Ground-state phase diagram of the Ising model on the square-kagome lattice

The infinite square-kagome lattice has sites (−1,−1), (1,−1), (−1,1), (1,1) of type A and (3,0), (0,3) of type B, repeated with periods (6,0) and (0,6), with metric R² = x² + y². Each site has a spin σ = ±1, and H = Σ J σᵢσⱼ + Σ Y σᵢσⱼσₖσₗ, counting each pair once, with couplings labelled by symmetry class. Y acts on every image of the square (−1,−1), (1,−1), (−1,1), (1,1) (1/6 per site).

class | R² | example | pairs per site
1 | 4 | (−1,1) to (1,1), A–A | 2/3
2 | 5 | (1,1) to (3,0), A–B | 4/3
4 | 16 | (1,1) to (5,1), A–A | 2/3

Bound the ground-state energy per site, E₀, for all real J₁, J₂, J₄ and Y.

With spatial averages C = ⟨σᵢσⱼ⟩ and U = ⟨σᵢσⱼσₖσₗ⟩, the energy per site is E = (2/3)J₁C₁ + (4/3)J₂C₂ + (2/3)J₄C₄ + (1/6)YU. An inequality that holds in every state of a small cluster can be averaged over all the cluster's symmetry images. That makes it a linear constraint on these moments in any configuration, periodic or not. Below, a, b, c, … are the values on a cluster's sites, in order, and brackets give the classes of their pairs.

On the triangle a (3,0), b (1,1), c (5,1) [ab, ac in class 2; bc in 4], ⟨(b+c−a)²⟩ = 3 − 4C₂ + 2C₄ ≥ 1, as the sum is odd, so L₁ = 1 − 2C₂ + C₄ ≥ 0.
On the sites of L₁, (a+b+c)² ≥ 1 gives L₂ = 1 + 2C₂ + C₄ ≥ 0.
On the triangle a (1,−1), b (3,0), c (1,1) [ac in 1; ab, bc in 2], (a−b+c)² ≥ 1 gives L₃ = 1 + C₁ − 2C₂ ≥ 0.
On the sites of L₃, (a+b+c)² ≥ 1 gives L₄ = 1 + C₁ + 2C₂ ≥ 0.
On the square a (−1,−1), b (1,−1), c (−1,1), d (1,1), add these lines, whose means follow the arrows:
  −(ab + ac + bd + cd) → −4C₁
  2abcd → 2U
Over 2⁴ states the least sum is −2, so L₅ = 1 − 2C₁ + U ≥ 0.
On the sites of L₅, add:
  ab + ac + bd + cd → 4C₁
  2abcd → 2U
Over 2⁴ states the least sum is −2, so L₆ = 1 + 2C₁ + U ≥ 0.

These, with the obvious 1 − C₄ ≥ 0 and 1 − U ≥ 0, enclose a polytope with 10 vertices. As E is linear, its least value at a vertex bounds E₀ from below.

vertex | k with Lₖ = 0 | C₁ | C₂ | C₄ | U | E
I | 1, 3, 5 | 1 | 1 | 1 | 1 | (4J₁ + 8J₂ + 4J₄ + Y)/6
II | 2, 4, 5 | 1 | −1 | 1 | 1 | (4J₁ − 8J₂ + 4J₄ + Y)/6
III | 1, 3, 5, 6 | 0 | 1/2 | 0 | −1 | (4J₂ − Y)/6
IV | 2, 4, 5, 6 | 0 | −1/2 | 0 | −1 | (−4J₂ − Y)/6
V | 1, 2, 3, 4, 6 | −1 | 0 | −1 | 1 | (Y − 4J₁ − 4J₄)/6
VI | 1, 2, 5 | 1 | 0 | −1 | 1 | (4J₁ − 4J₄ + Y)/6
VII | 3, 4, 6 | −1 | 0 | 1 | 1 | (4J₄ + Y − 4J₁)/6
VIII | 3, 5, 6 | 0 | 1/2 | 1 | −1 | (4J₂ + 4J₄ − Y)/6
IX | 1, 2, 5, 6 | 0 | 0 | −1 | −1 | (−4J₄ − Y)/6
X | 4, 5, 6 | 0 | −1/2 | 1 | −1 | (4J₄ − 4J₂ − Y)/6

Periodic structures realize these:
I: σ = +1 everywhere.
II: σ = +1 on type A and σ = −1 on type B.
III: σ = −1 only where x − y ≡ 1 mod 3 (6-site cell).
IV: σ = −1 only where x + y ≡ 3, 4 mod 6 (6-site cell).
V: σ = −1 only where 2x − y ≡ 3 mod 6 (6-site cell).
VI: σ = −1 only where x − y ≡ 0, 2, 3, 10 mod 12 (12-site cell).
VII: σ = −1 only at (−1,−1), (3,0), (1,1), (5,1), (1,5), with periods (6,6), (6,−6) (12-site cell).
VIII: σ = +1 only at (3,0), (1,1), (5,1), (6,3), (1,5), (5,5), with periods (12,0), (0,12) (24-site cell).
IX: σ = −1 only at (6,−3), (1,−1), (7,−1), (−1,1), (1,1), (0,3), (5,5), (7,5), (3,6), (−1,7), (5,7), with periods (12,0), (0,12) (24-site cell).
X: σ = +1 only at (0,−3), (6,−3), (−3,0), (1,1), (5,1), (1,5), (5,5), (−3,6), (3,6), with periods (12,0), (0,12) (24-site cell).

As all 10 are realized, the bound is always exact. A realized vertex is a ground state wherever no adjacent vertex (in brackets) is lower, for example:
VIII: 2J₁ + 2J₂ + Y ≥ 0 (I), J₄ ≤ 0 (III), Y ≥ 2J₁ + 2J₂ (VII), J₂ ≤ 0 (X).
IX: J₂ + J₄ ≥ 0 (III), J₄ ≥ J₂ (IV), Y ≥ 2J₁ (V), 2J₁ + Y ≥ 0 (VI).
X: 2J₁ + Y ≥ 2J₂ (II), J₄ ≤ 0 (IV), 2J₂ + Y ≥ 2J₁ (VII), J₂ ≥ 0 (VIII).

The last table starts from the box in which each moment has its own range, and admits the Lₖ by cluster size. It counts the region's vertices and those that a structure realizes. The searches whose results were kept took 0.2 s.

inequalities | vertices | realized | relative volume
none | 16 | 2 | 5.65
up to 3 sites | 10 | 5 | 1.88
up to 4 sites | 10 | 10 | 1.00